The anatomy of a DQG certificate for triplet V₂, (8e, 10o)

The bond length is set to 1.77 Å. H is the Coulomb Hamiltonian of 8 electrons in the 10 natural orbitals of a ³B₁g CASSCF/cc-pVDZ solution, with 19 inner orbitals (6 ag, 2 b₂g, 2 b₃g, 5 b₁u, 2 b₂u, 2 b₃u) kept full. This finite model is defined by its integrals in double precision, and its lower bounds say nothing about the continuum.

Orbitals (D2h labels; main atomic weights):
1 (b₂u), 2 (b₃u): π; V 3d 98%
3 (ag): σ; V 3d 98%
4 (ag), 5 (b₁g): δ; V 3d 100%
6 (b₁u): σ*; V 3d 95%
7 (b₂g), 8 (b₃g): π*; V 3d 95%
9 (au), 10 (b₁u): δ*; V 3d 99%

The determinant Φ with occupations |2221100000⟩ and unpaired spins up lies at −1885.3243 hartree. E is H's lowest triplet eigenvalue, in millihartree (mEh) from there, and −E will be called the correlation energy. Which spin and symmetry blocks of the D, Q and G conditions carry the lower bound, and which squares hold its slack?

Energy bounds are rounded outwards (lower ones down, upper ones up). The gaps and percentages that follow come from the printed numbers, except the channels' shares in Φ and Ψ, which are rounded to add up to 100%.

⟨H⟩ is linear in the one- and two-electron density matrices (the moments), so its minimum under conditions that every state obeys is a lower bound, here certified in interval arithmetic. The minimizing moments are called the optimum. With annihilators a, occupations n = a†a and their total N, ⟨B†B⟩ ≥ 0 for any linear combination B of monomials aa (D), a†a† (Q) or a†a (G). For aaa (T1) or a†aa (T2), the three-electron terms cancel in ⟨B†B + BB†⟩ ≥ 0. T2′ is ⟨B†B + CC†⟩ ≥ 0, where C is of type a†aa and B adds single annihilators to it. The moments are averaged over the triplet (Φ's and Ψ's below, too), and obey the sum rules ⟨S²⟩ = 2 and ⟨X(N − 8)⟩ = 0 for X = 1 or a†a. So the 8 electrons form 9 singlet and 19 triplet pairs, and the 12 holes 20 and 46. The singlet operators are P(p,q) = (a_p↑a_q↓ + a_q↑a_p↓)/√2, P(p,p) = a_p↑a_p↓ and C(p,q) = (a†_p↑a_q↑ + a†_p↓a_q↓)/√2, and the triplets are represented by R(p,q) = a_p↑a_q↑ and M(p,q) = a†_p↑a_q↓. Each condition thus splits into a singlet and a triplet channel, which are matrices with a row for each operator.

Full CI (2,610 ³B₁g functions) gives a state Ψ with the leading weights |2221100000⟩ 0.734, |2220000011⟩ 0.034, |2111111000⟩ 0.019, |1211110100⟩ 0.019, |2201120000⟩ 0.016, |1121101100⟩ 0.013 and occupations 1.850, 1.850, 1.839, 0.911, 0.911, 0.150, 0.132, 0.132, 0.112, 0.112. Another triplet lies only about 27 mEh higher, so an optimum may resemble a mixture of states more than Ψ. Ψ proves E ≤ −439.38 and is numerically exact, so a lower bound's gap to that is its own slack. DQG gives E ≥ −502.2 in 0.5 s, a gap of 62.82 mEh, or 14% of the correlation energy.

The multipliers found write H − L = Σ w B†B, with L the bound and w ≥ 0 in mEh, up to the sum rules and the spin average. So in Φ the squares add up to −L = 502.2 mEh. These are the largest, with the leading terms of each normalized B (all such details are uncertified).
block | terms of B that annihilate Φ | its other terms | w | ⟨B†B⟩ in Φ | product
G singlet B₁u | 0.40 C(3,6) − 0.40 C(1,8) − 0.40 C(2,7) + … | −0.27 C(9,5) + 0.27 C(10,4) + 0.24 C(6,3) − 0.21 C(7,2) − 0.21 C(8,1) | 1934 | 0.22 | 425
D singlet Ag | 0.53 P(6,6) + 0.44 P(7,7) + 0.44 P(8,8) + … | 0.19 P(3,3) + 0.14 P(1,1) + 0.14 P(2,2) | 163 | 0.076 | 12.4
That is 87% of the sum.

In Ψ they add up to the gap, and the bound would be exact if every B annihilated Ψ. These are the largest there.
block | terms of B that annihilate Φ | its other terms | w | ⟨B†B⟩ in Ψ | product
G singlet B₁u | 0.40 C(3,6) − 0.40 C(1,8) − 0.40 C(2,7) + … | −0.27 C(9,5) + 0.27 C(10,4) + 0.24 C(6,3) − 0.21 C(7,2) − 0.21 C(8,1) | 1934 | 0.0052 | 10.1
G triplet Ag | 0.51 M(7,7) + 0.51 M(8,8) + 0.50 M(6,6) + … | −0.04 M(4,4) − 0.04 M(5,5) | 163 | 0.027 | 4.40
G singlet B₁u | 0.57 C(3,6) − 0.53 C(4,10) + 0.53 C(5,9) + … | 0.13 C(9,5) − 0.13 C(10,4) + 0.10 C(6,3) − 0.07 C(7,2) − 0.07 C(8,1) | 97.4 | 0.037 | 3.60
G singlet B₂g | 0.44 C(2,6) + 0.42 C(1,9) + 0.42 C(2,10) + … | −0.12 C(7,4) + 0.12 C(8,5) + 0.10 C(9,1) + 0.10 C(10,2) − 0.04 C(7,3) + … | 89.8 | 0.032 | 2.87
That is 33% of the sum.

Each channel's share of those two sums, over all its squares before rounding, and the bound without it:
channel | rows | in Φ | in Ψ | E ≥ without it | factor on the gap
D singlet | 55 | 8% | 20% | −549.1 | ×1.75
D triplet | 45 | 1% | 11% | −529.6 | ×1.44
Q singlet | 55 | 1% | 2% | −507.6 | ×1.09
Q triplet | 45 | < 1% | < 1% | −502.2 | ×1.00
G singlet | 100 | 89% | 58% | −4170 | ×59.4
G triplet | 100 | 1% | 9% | −512.9 | ×1.17

Without the G singlet, the optimum violates G, for example on orbitals 4, 5 [δ] and 9, 10 [δ*]. Take B₁ = a†₁₀↓a₄↓ and B₂ = a†₉↑a₅↑.
rounded mean of | Ψ | optimum
B₁†B₁ = n₄↓(1−n₁₀↓) = n₄↓ − n₄↓n₁₀↓ | 0.452 | −0.096
B₂†B₂ = n₅↑(1−n₉↑) = n₅↑ − n₅↑n₉↑ | 0.452 | −0.096
B₁†B₂ = a†₄↓a₁₀↓a†₉↑a₅↑ = −a†₄↓a†₉↑a₁₀↓a₅↑ | −0.001 | 0.445
The last column's −0.096 for B₁ is already impossible, and the cross term makes it worse. For B = B₁ − B₂, ⟨B†B⟩ = −0.096 − 0.096 − 2×0.445 = −1.082, against 0.906 in Ψ.

Without the D singlet, the optimum violates D, for example on orbitals 4 [δ] and 10 [δ*]. Take B₁ = a₄↓a₄↑ and B₂ = a₁₀↓a₁₀↑.
rounded mean of | Ψ | optimum
B₁†B₁ = n₄↑n₄↓ | 0.011 | 0.252
B₂†B₂ = n₁₀↑n₁₀↓ | 0.004 | −0.014
B₁†B₂ = a†₄↑a†₄↓a₁₀↓a₁₀↑ | −0.003 | −0.245
The last column's −0.014 for B₂ is already impossible, and the cross term makes it worse. For B = B₁ + B₂, ⟨B†B⟩ = 0.252 − 0.014 − 2×0.245 = −0.252, against 0.009 in Ψ.

Without the D triplet, the optimum violates D, for example on orbitals 3 [σ] and 6 [σ*]. For B = a₆↑a₃↑, B†B = n₃↑n₆↑ has the mean 0.006 in Ψ, but −0.033 in that optimum.

Without the G triplet, the optimum violates G, for example on orbitals 7, 8 [π*] and 9 [δ*]. Take B₁ = a†₉↑a₉↓, B₂ = a†₈↑a₈↓ and B₃ = a†₇↑a₇↓.
rounded mean of | Ψ | optimum
B₁†B₁ = (1−n₉↑)n₉↓ = n₉↓ − n₉↑n₉↓ | 0.052 | 0.048
B₂†B₂ = (1−n₈↑)n₈↓ = n₈↓ − n₈↑n₈↓ | 0.040 | 0.024
B₃†B₃ = (1−n₇↑)n₇↓ = n₇↓ − n₇↑n₇↓ | 0.040 | 0.024
B₁†B₂ = a†₉↓a₉↑a†₈↑a₈↓ = a†₈↑a†₉↓a₉↑a₈↓ | −0.004 | −0.034
B₁†B₃ = a†₉↓a₉↑a†₇↑a₇↓ = a†₇↑a†₉↓a₉↑a₇↓ | −0.004 | −0.034
B₂†B₃ = a†₈↓a₈↑a†₇↑a₇↓ = a†₇↑a†₈↓a₈↑a₇↓ | −0.005 | −0.030
For B = B₁ + B₂ + B₃, the last column gives ⟨B†B⟩ = 0.048 + 0.024 + 0.024 − 2×0.034 − 2×0.034 − 2×0.030 = −0.100, against 0.106 in Ψ.

Without the Q singlet, the optimum violates Q, for example on orbitals 3 [σ] and 4 [δ]. Take B₁ = a†₄↑a†₄↓ and B₂ = a†₃↑a†₃↓.
rounded mean of | Ψ | optimum
B₁†B₁ = (1−n₄↑)(1−n₄↓) = 1 − n₄↑ − n₄↓ + n₄↑n₄↓ | 0.100 | 0.071
B₂†B₂ = (1−n₃↑)(1−n₃↓) = 1 − n₃↑ − n₃↓ + n₃↑n₃↓ | 0.037 | −0.008
B₁†B₂ = a₄↓a₄↑a†₃↑a†₃↓ = a†₃↑a†₃↓a₄↓a₄↑ | 0.003 | −0.089
The last column's −0.008 for B₂ is already impossible, and the cross term makes it worse. For B = B₁ + B₂, ⟨B†B⟩ = 0.071 − 0.008 − 2×0.089 = −0.115, against 0.143 in Ψ.

Dropping a single symmetry block of G gives these lower bounds, and factors on the gap.
symmetry | rows | singlet | triplet
Ag | 14 | −519.3 (×1.27) | −508.3 (×1.10)
B₁g | 12 | −509.8 (×1.12) | −502.2 (×1.00)
B₂g | 12 | −523.1 (×1.33) | −502.2 (×1.00)
B₃g | 12 | −523.1 (×1.33) | −502.2 (×1.00)
Au | 12 | −526.2 (×1.38) | −502.3 (×1.00)
B₁u | 14 | −4151 (×59.1) | −504.1 (×1.03)
B₂u | 12 | −517.9 (×1.25) | −502.2 (×1.00)
B₃u | 12 | −517.9 (×1.25) | −502.2 (×1.00)

Adding three-index channels to DQG, one at a time:
added | rows | E ≥ | gap closed | seconds
T1 doublet | 330 | −492.8 | 15% | 1.0
T1 quartet | 120 | −501.9 | 0.5% | 0.3
T2′ doublet | 1010 | −456.50 | 73% | 2.8
T2′ quartet | 450 | −496.3 | 9.4% | 0.7
all four | 1910 | −454.72 | 76% | 6.3